A two-dimensional donor in a magnetic field, with a flux line: moment bounds

In effective atomic units H = ½(p + A)² − 1/r in the continuum plane, with A_φ = 0.1r + 0.5/r and no spin. Enclose E, the lowest level that goes as e^(imφ) with m = −2 and vanishes at the origin.

Bounds are rounded outwards (lower ones down, upper ones up). Gaps and percentages come from the printed numbers.

The radial potential is 1.125/r² − 1/r − 0.15 + 0.005r². Without the charge, the lowest radial function is g = r^(3/2) exp(−0.05r²), at 0.1. Write E = 0.1 − b. Then b > 0, and dropping the r² term gives b ≤ 0.375.

The true radial function ψ is positive, so μⱼ = ∫rʲgψ dr are moments of a positive measure. Testing the equation against rʲg gives (b + 0.1j)μⱼ₊₁ = μⱼ + ½j(j + 3)μⱼ₋₁. From μ₀ = 1,
  μ₁ = 1/b
  μ₂ = (μ₁ + 2μ₀)/(b + 0.1) = (10 + 20b)/[b(1 + 10b)]
  μ₃ = (μ₂ + 5μ₁)/(b + 0.2) = (75 + 350b)/[b(1 + 10b)(1 + 5b)]
  μ₄ = (μ₃ + 9μ₂)/(b + 0.3) = (1650 + 9800b + 9000b²)/[b(1 + 10b)(1 + 5b)(3 + 10b)]
  μ₅ = (μ₄ + 14μ₃)/(b + 0.4) = (24000 + 175000b + 290000b²)/[b(1 + 10b)(1 + 5b)(3 + 10b)(2 + 5b)]
  μ₆ = (μ₅ + 20μ₄)/(b + 0.5) = (180000 + 1464000b + 3260000b² + 1800000b³)/[b(1 + 10b)(1 + 5b)(3 + 10b)(2 + 5b)(1 + 2b)]

So every Hankel determinant of the moments is positive. Each is cleared of positive factors here, and solved within the interval left so far.
  μ₀μ₂ − μ₁²: −1 + 20b² > 0, so b ≥ 0.22360.
  μ₁μ₃ − μ₂²: −1 + 8b + 44b² − 80b³ > 0, which gains nothing at this precision.
  3×3, from μ₀ to μ₄: −6 + 123b + 120b² − 9920b³ − 22000b⁴ + 114000b⁵ + 280000b⁶ > 0, so b ≥ 0.27232.
  3×3, from μ₁ to μ₅: 18 − 2463b − 9378b² + 249600b³ + 1682800b⁴ + 338000b⁵ − 16980000b⁶ − 28400000b⁷ > 0, so b ≤ 0.30674.
  4×4, from μ₀ to μ₆: −540 + 2196b + 193377b² + 3493920b³ + 35131920b⁴ + 132787120b⁵ − 531251200b⁶ − 6220008000b⁷ − 14985680000b⁸ + 24890400000b⁹ + 182364000000b¹⁰ + 315600000000b¹¹ + 184800000000b¹² > 0, so b ≥ 0.28282.

To illustrate, take b a little off the final result. At b = 0.282, μ₁ to μ₆ are 3.54610, 14.5186, 66.9068, 339.474, 1871.22 and 11075.1, and the matrix from μ₀ has pivots 1.00, 1.94, 6.32 and −25. At b = 0.287, μ₁ to μ₇ are 3.484321, 14.17137, 64.87264, 327.7938, 1799.142, 10616.29 and 66734.08, and the matrix from μ₁ has pivots 3.48, 7.24, 26.2 and −81. So both are excluded.

Exact root isolation continues this, with abs(b) taken at the last upper bound:
last moment | degree in b | b ≥ | b ≤ | gap/abs(b) | seconds
μ₂ | 2 | 0.22 | 0.38 | 0.56 | <0.001
μ₃ | 3 | 0.22 | 0.38 | 0.56 | 0.001
μ₄ | 6 | 0.27 | 0.38 | 0.39 | 0.002
μ₅ | 7 | 0.272 | 0.307 | 0.12 | 0.003
μ₆ | 12 | 0.282 | 0.307 | 0.088 | 0.006
μ₇ | 14 | 0.2828 | 0.2863 | 0.012 | 0.006
μ₈ | 20 | 0.2843 | 0.2863 | 0.0070 | 0.01
μ₉ | 22 | 0.28438 | 0.28473 | 0.0012 | 0.02
μ₁₀ | 30 | 0.28456 | 0.28473 | 6.0e-4 | 0.04
μ₁₁ | 33 | 0.284564 | 0.284598 | 1.2e-4 | 0.04
μ₁₂ | 42 | 0.284582 | 0.284598 | 5.6e-5 | 0.1
μ₁₃ | 45 | 0.2845828 | 0.2845859 | 1.1e-5 | 0.1
μ₁₄ | 56 | 0.2845846 | 0.2845859 | 4.6e-6 | 0.2
So −0.1845859 ≤ E ≤ −0.1845846. First-order theory gives b ≈ √0.1·Γ(2)/Γ(5/2) ≈ 0.2379, which understates the binding by 16%.